Bounds along a uniform stretch of BH₂⁵⁺ (line)

Two electrons move in the continuum around fixed nuclei: B, H(1) and H(2) lie on a line in that order, with spacing R. In atomic units Ĥ = h₁ + h₂ + 1/r₁₂ + 8.5/R, with h = −∇²/2 − 5/r_B − 1/r_H(1) − 1/r_H(2), and the last term of Ĥ is the Coulomb energy among the centres. A third electron is also added, with its own h and repulsions. The point group is C∞v, of whose rotations about the z axis only multiples of 45° are used to sort the states. Enclose the lowest singlet, triplet, doublet and quartet at R = 0.6, 1 and 2, and the two-electron levels between those sizes.

Bounds are rounded outwards (lower ones down, upper ones up), with a²L rounded down and the tangents' coefficients up. Gaps come from the printed numbers.

Certified lower bounds on the lowest few levels of h are:

R | 1σ | 2σ | 1π | 3σ
0.6 | −15.030 | −6.360 | −4.972 | −4.506
1 | −14.009 | −5.436 | −4.445 | −4.124
2 | −13.253 | −4.157 | −3.851 | −3.723

The electrons' repulsion is positive, so filling those levels gives a lower bound, called bare. Bazley's bound restores part of the repulsion, by the Cauchy–Schwarz inequality 1/r₁₂ ≥ (Q r₁₂ Q)⁻¹ on a set Q of orbital pairs. Correlated Gaussians give the upper bound. If that lies below Bazley's bound ρ on the next level of the same symmetry (or a later one, if several are treated together), their residual, weighted by the inverse kinetic energy, gives a third lower bound (Temple and Lehmann). The lowest singlet has no node and so is totally symmetric, while for other spins the lower bounds are taken over every symmetry and Gaussians are tried in the likeliest. The leading configurations' weights are uncertified. These first tables omit the Coulomb energy among the centres, and give in brackets the gap to the upper bound as a share of the trial function's mean electron repulsion W.

R | lowest singlet found | W | bare | Bazley | ρ | best enclosure
0.6 | ¹Σ⁺ (1σ)² 98% | 2.813 | −30.060 | −27.288 (6.9%) | −20.035 | [−27.0927645, −27.0927252] (0.0014%)
1 | ¹Σ⁺ (1σ)² 98% | 2.809 | −28.018 | −25.259 (7.5%) | −18.339 | [−25.0483304, −25.0483149] (0.00055%)
2 | ¹Σ⁺ (1σ)² 98% | 2.814 | −26.506 | −23.727 (6.9%) | −16.445 | [−23.5320203, −23.5319773] (0.0015%)

R | lowest triplet found | W | bare | Bazley | ρ | best enclosure
0.6 | ³Σ⁺ 1σ 2σ 98% | 1.123 | −21.390 | −20.231 (1.0%) | −18.52 | [−20.219854, −20.219600] (0.023%)
1 | ³Σ⁺ 1σ 2σ 97% | 0.949 | −19.445 | −18.450 (1.3%) | −17.145 | [−18.438279, −18.437950] (0.035%)
2 | ³Σ⁺ 1σ 2σ 93%, 1σ 4σ 4% | 0.807 | −17.410 | −16.523 (1.1%) | −16.004 | [−16.515328, −16.514469] (0.11%)

R | lowest doublet found | W | bare | Bazley | ρ | best enclosure
0.6 | ²Σ⁺ | 4.940 | −36.420 | −31.333 (4.6%) | −29.811 | [−31.1265, −31.1049] (0.44%)
1 | ²Σ⁺ | 4.520 | −33.454 | −28.763 (5.1%) | −27.478 | [−28.5449, −28.5317] (0.29%)
2 | ²Σ⁺ | 4.105 | −30.663 | −26.249 (5.0%) | −25.633 | [−26.0710, −26.0437] (0.67%)

R | lowest quartet found | W | bare | Bazley | ρ | best enclosure
0.6 | ⁴Π | 2.936 | −26.362 | −23.225 (1.1%) | −21.71 | [−23.225, −23.1938] (1.1%)
1 | ⁴Π | 2.564 | −23.890 | −21.109 (1.2%) | −19.907 | [−21.109, −21.079] (1.2%)
2 | ⁴Σ⁺ | 2.078 | −21.261 | −18.781 (0.85%) | −18.363 | [−18.781, −18.7634] (0.85%)

The other symmetries are above −21.016 at R = 1 and above −18.758 at 2, so ⁴Π and ⁴Σ⁺ cross between those sizes.

R | triplet − singlet with Bazley's bounds | with the best
0.6 | [6.8617252, 7.068400] | [6.8728712, 6.8731645]
1 | [6.5983149, 6.821050] | [6.6100359, 6.6103804]
2 | [7.0089773, 7.212531] | [7.0166493, 7.0175513]

Scaling lengths by R turns R²Ĥ into a kinetic energy plus R times a fixed potential, so for the total energy R²E is concave. At each size a, adding the centres' unrounded energy gives totals L ≤ E ≤ U. Chords of a²L bound R²E from below, and the trial function, of kinetic energy T, gives the tangent a²T + a(U − T)R from above. U is raised by 0.0001, which covers the rounding of T for R ≥ a/2.

a | singlet [L, U] | T | a²L | tangent | halfway to the next size
0.6 | [−12.9261, −12.9259] | 22.0560 | −4.6534 | 7.9402 − 20.9891R | E(0.8) ∈ [−16.6, −13.8]
1 | [−16.5484, −16.5482] | 21.9840 | −16.5484 | 21.9840 − 38.5322R | E(1.5) ∈ [−20.9, −15.9]
2 | [−19.2821, −19.2818] | 22.0278 | −77.1284 | 88.1112 − 82.6192R | —

a | triplet [L, U] | T | a²L | tangent | halfway to the next size
0.6 | [−6.0532, −6.0528] | 16.5465 | −2.1792 | 5.9568 − 13.5595R | E(0.8) ∈ [−9.5, −7.6]
1 | [−9.9383, −9.9378] | 15.1975 | −9.9383 | 15.1975 − 25.1353R | E(1.5) ∈ [−13.2, −10.0]
2 | [−12.2654, −12.2643] | 14.3034 | −49.0616 | 57.2136 − 53.1354R | —